How much charge puts LiHe⁴⁺'s 2pπ level at −2?

An electron in ℝ³ has H = −½Δ − λ(3/r_A + 2/r_B) in atomic units, with A and B fixed 1 apart. 2pπ is the lowest level with axial angular momentum 1. We enclose the coupling λ at which its energy is −2.

Bounds are rounded outwards (lower ones down, upper ones up), and the denominator ⟨P·WP⟩ is rounded down. Gaps come from the printed bounds.

Put ξ = r_A+r_B, η = r_B−r_A and ψ = (x+iy)e^(−ξ)P(ξ,η), with AB along z. Times 2r_Ar_B, the equation becomes LP = λWP, with W = 5ξ + η ≥ 4 and
LP = −(ξ²−1)(P_ξξ − 2P_ξ) − 4ξ(P_ξ − P) − (1−η²)(P_ηη − P) + 4ηP_η.
L is symmetric for the weight [(ξ²−1)(1−η²)]e^(−2ξ), under which ξ and η are independent, with ⟨ξ⟩ = 13/6, ⟨ξ²⟩ = 16/3, ⟨ξ³⟩ = 15, ⟨ξ⁴⟩ = 289/6, ⟨η²⟩ = 1/5, ⟨η⁴⟩ = 3/35, ⟨η⁶⟩ = 1/21 and ⟨η⁸⟩ = 1/33.

λ is the lowest eigenvalue of this problem, and Temple's bound needs a floor ρ under the second. The values of 1/λ are the eigenvalues of the attraction relative to −½Δ + 2. For one charge Z they are (1/2)Z times 1/2 (once), 1/3, 1/4, …, from hydrogen's levels at m = 1. By Weyl's inequality, the sum's second is at most A's second plus B's first. So 1/λ₂ ≤ (3/2)(1/3) + (1)(1/2), and ρ = 1 will do. Adding the two top ones already gives λ ≥ 4/5.

L acts as
L(1) = 1 + 4ξ − η²,
L(η) = 5η + 4ξη − η³,
L(ξη²) = −2ξ − 2η² + 7ξη² + 6ξ²η² − ξη⁴,
L(ξ) = −2 − 3ξ + 6ξ² − ξη²,
so P = 18 + ξ + 4η + ξη² has LP = 16 + 67ξ + 20η + 6ξ² + 16ξη − 20η² + 6ξη² − 4η³ + 6ξ²η² − ξη⁴ and WP = 90ξ + 18η + 5ξ² + 21ξη + 4η² + 5ξ²η² + ξη³.
Then ⟨P·LP⟩/⟨P·WP⟩ ≈ 4206.184/4841.847, the mean, is between 0.86871 and 0.86872, so λ ≤ 0.86872. The residual f = LP − 0.87WP is
16 − 11.3ξ + 4.34η + 1.65ξ² − 2.27ξη − 23.48η² + 6ξη² − 4η³ + 1.65ξ²η² − 0.87ξη³ − ξη⁴.
Averaged over η, f² is about 154.54 − 244.43ξ + 147.68ξ² − 39.531ξ³ + 4.0449ξ⁴, and its exact coefficients give ⟨f²⟩ ≤ 14.5. The variance is at most ⟨f²/W⟩/⟨P·WP⟩, and W ≥ 4 puts that under 14.5/(4×4841.847) ≤ 0.000749. Temple's bound, mean − variance/(ρ − mean), is λ ≥ 0.86871 − 0.000749/(1 − 0.86872) ≥ 0.8630.

Goerisch's device recovers what W ≥ 4 wastes: for any polynomial w, ⟨f²/W⟩ ≤ 2⟨fw⟩ − ⟨Ww²⟩ + ⟨(f−Ww)²⟩/4. From 3.63 at w = 0, the best w of degrees (0,1) in ξ and η gives 3.09 (λ ≥ 0.86384), (1,2) gives 1.63 (λ ≥ 0.86614), (1,4) gives 1.57 (λ ≥ 0.86624), (2,6) gives 1.20 (λ ≥ 0.86682) and (4,8) gives 1.09 (λ ≥ 0.86699).

At w = 0, dropping any term but the 18 from 18 + ξ + 4η + ξη² leaves [0.840, 0.873] without 4η, [0.856, 0.870] without ξη² and [0.856, 0.870] without ξ.

Lehmann's method maximizes Temple's bound over all P of given degrees in ξ and η, still with ρ = 1. The small w has the same degrees as P, and the large w, which the gap refers to, one more in ξ and two more in η. Each row raises whichever degree turns out to help more.
degrees | λ ≥ (small w) | λ ≥ (large w) | λ ≤ | gap/λ | time
(0,0) | 0.825 | 0.851 | 0.874 | 2.6% | 2 ms
(0,1) | 0.847 | 0.859 | 0.871 | 1.4% | 3 ms
(1,1) | 0.8579 | 0.8642 | 0.8691 | 0.56% | 6 ms
(1,2) | 0.86725 | 0.86784 | 0.86851 | 0.077% | 10 ms
(2,2) | 0.86808 | 0.86827 | 0.86846 | 0.022% | 20 ms
(2,3) | 0.868270 | 0.868348 | 0.868447 | 0.011% | 30 ms
(3,3) | 0.868399 | 0.868418 | 0.868442 | 0.0028% | 60 ms
(4,3) | 0.8684248 | 0.8684329 | 0.8684411 | 0.00094% | 90 ms
(4,4) | 0.8684330 | 0.8684362 | 0.8684409 | 0.00054% | 0.1 s

By scaling, charges 3 and 2 at the distance λ have the energy (−2)/λ². By the virial theorem, distance times energy falls as they part, so LiHe⁴⁺ at 1 has 2pπ below (−2)/0.868441 ≤ −2.302.